Two-electron density-matrix bounds for cytosine (C₄H₅N₃O), (10e, 10o)

The model geometry is planar Cs, with these bond lengths in Å: C1–N1 1.35; C1–C2 1.43; C1–N3 1.31; C2–C3 1.36; C3–N2 1.34; C4–N2 1.43; C4–O 1.21; C4–N3 1.35; N1–H1 1.00; N1–H2 1.00; C2–H3 1.08; C3–H4 1.08; N2–H5 1.01. Angles: C2–C1–N1 120°, N3–C1–N1 117°, C3–C2–C1 116°, C4–N3–C1 122°, O–C4–N3 126°, H1–N1–C1 122°, H2–N1–C1 118°, H3–C2–C1 121°, H4–C3–C2 123°, H5–N2–C3 121°. Dihedral: C2–C1–N1–H1 0°. H is the Coulomb Hamiltonian of 10 electrons in the 10 natural orbitals of a ¹A′ CASSCF/6-31G solution, with 24 inner orbitals (22 a′, 2 a″) kept full. This finite model is defined by its integrals in double precision, and its lower bounds say nothing about the continuum.

Orbitals (Cs labels; main atomic weights):
1 (a′): σ(C4–N2); N2 2p 40%, C4 2p 20%, C4 2s 18%
2 (a′): σ(C4–O); O 2p 55%, C4 2p 29%
3 (a″): π(C–O, C–N); N3 2p 33%, C4 2p 26%, O 2p 22%
4 (a″): π(C–C, C–O, C–N); O 2p 29%, C2 2p 22%, C1 2p 15%
5 (a″): mixed π; C2 2p 32%, C3 2p 21%, N3 2p 21%
6 (a″): π*(C2–C3); C3 2p 41%, C2 2p 23%, N3 2p 14%
7 (a″): π*(C4–N2, C4–O); C4 2p 36%, O 2p 22%, C1 2p 20%
8 (a″): π*(C–C, C–N); C1 2p 30%, N3 2p 20%, C2 2p 18%
9 (a′): σ*(C4–O); C4 2s 37%, O 2p 21%, C4 2p 15%
10 (a′): σ*(C4–N2); C4 2p 47%, N2 2p 21%

The determinant Φ with occupations |2222200000⟩ lies at −392.4269 hartree. E is H's lowest singlet eigenvalue, in millihartree (mEh) from there, and −E will be called the correlation energy. How closely does each positivity condition bound E, and what does it forbid?

Energy bounds are rounded outwards (lower ones down, upper ones up). The gaps and percentages that follow come from the printed numbers, and are rounded down where marked ≥.

⟨H⟩ is linear in the one- and two-electron density matrices (the moments), so its minimum under conditions that every state obeys is a lower bound, here certified in interval arithmetic. The minimizing moments are called the optimum. With annihilators a, occupations n = a†a and their total N, ⟨B†B⟩ ≥ 0 for any linear combination B of monomials aa (D), a†a† (Q) or a†a (G). For aaa (T1) or a†aa (T2), the three-electron terms cancel in ⟨B†B + BB†⟩ ≥ 0. The moments are spin-invariant, and obey the sum rules ⟨X(N − 10)⟩ = ⟨XS_z⟩ = 0 for X = 1 or a†a. So the 10 electrons form 15 singlet and 30 triplet pairs, as do the 10 holes. The 1,358 distinct moments fill blocks of these sizes.
operators | A′ | A″
D, Q, spin 0 | 31 | 24
D, Q, spin 1 | 21 | 24
G, spin 0 | 52 | 48
G, spin 1 | 52 | 48
T1, spin 1/2 | 164 | 166
T1, spin 3/2 | 64 | 56
T2, spin 1/2 | 496 | 504
T2, spin 3/2 | 228 | 222

H couples Φ by V = 74 mEh to a function with occupations |2222020000⟩ that lies Δ = 618 above it, so those two alone reach about Δ/2 − √(V² + Δ²/4) = −8.7. Full CI (9,772 ¹A′ functions) gives a state Ψ with the leading weights |2222200000⟩ 0.894, |2222020000⟩ 0.016, |2221110100⟩ 0.011, |2211201100⟩ 0.0041, |2212110100⟩ 0.0038, |2220202000⟩ 0.0037 and occupations 1.983, 1.977, 1.956, 1.945, 1.919, 0.082, 0.056, 0.043, 0.023, 0.016. Ψ proves E ≤ −138.052 and is numerically exact, so a lower bound's gap to that is its own slack. Among cheaper upper bounds, CISD (183 functions) gives −127.0, CISDT (1,035 functions) gives −128.3 and CISDTQ (3,333 functions) gives −137.63.

In the ladder, Pauli caps each spin orbital at one electron. An eigenvalue is the least value of a condition's mean square over B with coefficients of norm 1, and the last column has those below −10⁻⁵ of the next two conditions, at each optimum.
conditions | E ≥ | gap | gap over −E | seconds | eigenvalues
D | −6594 | 6455.948 | 4676% | 1.4 | Q −4.0, G −20
D+Pauli | −4851 | 4712.948 | 3414% | 1.4 | Q −1.0, G −7.7
DQ | −1478 | 1339.948 | 971% | 2.0 | G −4.0, T1 −0.50
DG | −158.5 | 20.448 | 15% | 2.3 | Q −0.022, T1 −0.024
DQG | −154.70 | 16.648 | 12% | 2.8 | T1 −0.013, T2 −0.024
DQG+T1 | −142.95 | 4.898 | 3.5% | 5.7 | T2 −0.0051
DQG+T2 | −138.535 | 0.483 | 0.35% | 53 | T1 −0.00004
DQG+T1+T2 | −138.533 | 0.481 | 0.35% | 57 | –

D alone lets orbital 2 [σ(C4–O)] hold 3.85 electrons, and Pauli closes 27% of the D gap.

The D+Pauli optimum violates Q, for example on orbital 1 [σ(C4–N2)]. For B = a†₁↑a†₁↓, B†B = (1−n₁↑)(1−n₁↓) = 1 − n₁↑ − n₁↓ + n₁↑n₁↓ has the mean 0.005 in Ψ, but −0.989 in that optimum. In all, Q closes 72% of the D+Pauli gap. Imposing this inequality alone gives E ≥ −4733, or 3.5% of the gain from Q.

The DQ optimum violates G, for example on orbitals 8 [π*(C–C, C–N)] and 9 [σ*(C4–O)]. For B = a†₈↑a₉↓, B†B = (1−n₈↑)n₉↓ = n₉↓ − n₈↑n₉↓ has the mean 0.011 in Ψ, but −1.066 in that optimum. In all, G closes 99% of the DQ gap. Imposing this inequality alone gives E ≥ −1476, or 0.2% of the gain from G. All of G on these 2 orbitals gives E ≥ −1475, or 0.2% of that gain.

The DG optimum violates Q, for example on orbitals 2 [σ(C4–O)], 9 [σ*(C4–O)] and 10 [σ*(C4–N2)]. Take B₁ = a†₁₀↑a†₁₀↓, B₂ = a†₉↑a†₉↓ and B₃ = a†₂↑a†₂↓.
rounded mean of | Ψ | DG
B₁†B₁ = (1−n₁₀↑)(1−n₁₀↓) = 1 − n₁₀↑ − n₁₀↓ + n₁₀↑n₁₀↓ | 0.9886 | 0.9867
B₂†B₂ = (1−n₉↑)(1−n₉↓) = 1 − n₉↑ − n₉↓ + n₉↑n₉↓ | 0.9810 | 0.9812
B₃†B₃ = (1−n₂↑)(1−n₂↓) = 1 − n₂↑ − n₂↓ + n₂↑n₂↓ | 0.0043 | 0.0040
B₁†B₂ = a₁₀↓a₁₀↑a†₉↑a†₉↓ = a†₉↑a†₉↓a₁₀↓a₁₀↑ | 0.0023 | 0.0057
B₁†B₃ = a₁₀↓a₁₀↑a†₂↑a†₂↓ = a†₂↑a†₂↓a₁₀↓a₁₀↑ | −0.0294 | −0.0519
B₂†B₃ = a₉↓a₉↑a†₂↑a†₂↓ = a†₂↑a†₂↓a₉↓a₉↑ | −0.0515 | −0.0607
For B = B₁ + B₂ + 13B₃, the last column gives ⟨B†B⟩ = 0.9867 + 0.9812 + 169×0.0040 + 2×0.0057 − 26×0.0519 − 26×0.0607 = −0.2723, against 0.5975 in Ψ. In all, Q closes 19% of the DG gap. Imposing this 3×3 block alone gains next to nothing. All of Q on these 3 orbitals gives E ≥ −158.3, or 5.3% of the gain from Q.

The DQG optimum violates T1, for example on orbitals 3 [π(C–O, C–N)], 4 [π(C–C, C–O, C–N)], 5 [mixed π] and 7 [π*(C4–N2, C4–O)]. Take B₁ = a₇↑a₅↑a₃↑ and B₂ = a₇↑a₄↑a₃↑ (braces are anticommutators).
rounded mean of | Ψ | DQG
{B₁†, B₁} = n₃↑n₅↑n₇↑ + (1−n₃↑)(1−n₅↑)(1−n₇↑) = 1 − n₃↑ − n₅↑ − n₇↑ + n₃↑n₅↑ + n₃↑n₇↑ + n₅↑n₇↑ | 0.0105 | 0.0043
{B₂†, B₂} = n₃↑n₄↑n₇↑ + (1−n₃↑)(1−n₄↑)(1−n₇↑) | 0.0073 | 0.0040
{B₁†, B₂} = [n₃↑n₇↑ − (1−n₃↑)(1−n₇↑)]a†₅↑a₄↑ = −(1 − n₃↑ − n₇↑)a†₅↑a₄↑ | −0.0071 | −0.0069
In the last column the cross term's size exceeds the Cauchy–Schwarz limit √(0.0043×0.0040) = 0.0041. For B = B₁ + B₂, ⟨B†B + BB†⟩ = 0.0043 + 0.0040 − 2×0.0069 = −0.0055, against 0.0036 in Ψ. In all, T1 closes 71% of the DQG gap. Imposing this 2×2 block alone gives E ≥ −154.63, or 0.6% of the gain from T1. All of T1 on these 4 orbitals gives E ≥ −154.60, or 0.9% of that gain.

The DQG optimum violates T2, for example on orbitals 1 [σ(C4–N2)], 3 [π(C–O, C–N)], 9 [σ*(C4–O)] and 10 [σ*(C4–N2)]. Take B₁ = a†₃↓a₁₀↓a₁↑ and B₂ = a†₃↓a₉↓a₁↑.
rounded mean of | Ψ | DQG
{B₁†, B₁} = n₁↑(1−n₃↓)n₁₀↓ + (1−n₁↑)n₃↓(1−n₁₀↓) = n₃↓ − n₁↑n₃↓ + n₁↑n₁₀↓ − n₃↓n₁₀↓ | 0.0035 | 0.0032
{B₂†, B₂} = n₁↑(1−n₃↓)n₉↓ + (1−n₁↑)n₃↓(1−n₉↓) | 0.0063 | 0.0016
{B₁†, B₂} = [n₁↑(1−n₃↓) − (1−n₁↑)n₃↓]a†₁₀↓a₉↓ = (n₁↑ − n₃↓)a†₁₀↓a₉↓ | 0.0028 | 0.0038
In the last column the cross term's size exceeds the Cauchy–Schwarz limit √(0.0032×0.0016) = 0.0023. For B = B₁ − B₂, ⟨B†B + BB†⟩ = 0.0032 + 0.0016 − 2×0.0038 = −0.0028, against 0.0042 in Ψ. In all, T2 closes 97% of the DQG gap. Imposing this 2×2 block alone gains next to nothing. All of T2 on these 4 orbitals gives E ≥ −154.68, or 0.1% of the gain from T2.

T2 closes 90% of the DQG+T1 gap. Its eigenvalue −0.0051 at that optimum belongs to B = 0.18 n₇↑a₃↑ − 0.18 a†₃↓a₅↓a₅↑ − 0.18 n₆↓a₅↑ − 0.17 n₆↑a₅↑ + 0.16 n₇↑a₄↑ + …

The optima's moments, here and above, are uncertified. In this selection, n with no arrow counts both spins, and S is an orbital's spin.
rounded mean of | Ψ | DQG+T1+T2 | DQG+T1 | DQG | DQ
n₁ | 1.983 | 1.983 | 1.982 | 1.978 | 1.000
n₂ | 1.977 | 1.976 | 1.974 | 1.975 | 1.000
n₃ | 1.956 | 1.955 | 1.954 | 1.947 | 1.000
n₄ | 1.945 | 1.944 | 1.942 | 1.937 | 1.000
n₅ | 1.919 | 1.918 | 1.914 | 1.908 | 1.000
n₆ | 0.082 | 0.082 | 0.087 | 0.091 | 1.000
n₇ | 0.056 | 0.057 | 0.060 | 0.067 | 1.000
n₈ | 0.043 | 0.043 | 0.043 | 0.050 | 1.000
n₉ | 0.023 | 0.024 | 0.026 | 0.026 | 1.000
n₁₀ | 0.016 | 0.016 | 0.017 | 0.020 | 1.000
a†₆↑a†₆↓a₅↓a₅↑ | −0.128 | −0.128 | −0.128 | −0.122 | 0.017
a†₇↑a†₇↓a₄↓a₄↑ | −0.062 | −0.062 | −0.067 | −0.077 | −0.023
a†₇↑a†₇↓a₃↓a₃↑ | −0.055 | −0.055 | −0.054 | −0.063 | 0.014
S₄·S₅ | −0.014 | −0.014 | −0.012 | −0.011 | −0.007
S₆·S₈ | −0.013 | −0.013 | −0.013 | −0.015 | 0.115

So −138.533 ≤ E ≤ −138.052. CISD provably holds at least 127.0/154.70 ≥ 82.0% of the correlation energy by DQG, and 127.0/138.533 ≥ 91.6% by DQG+T1+T2.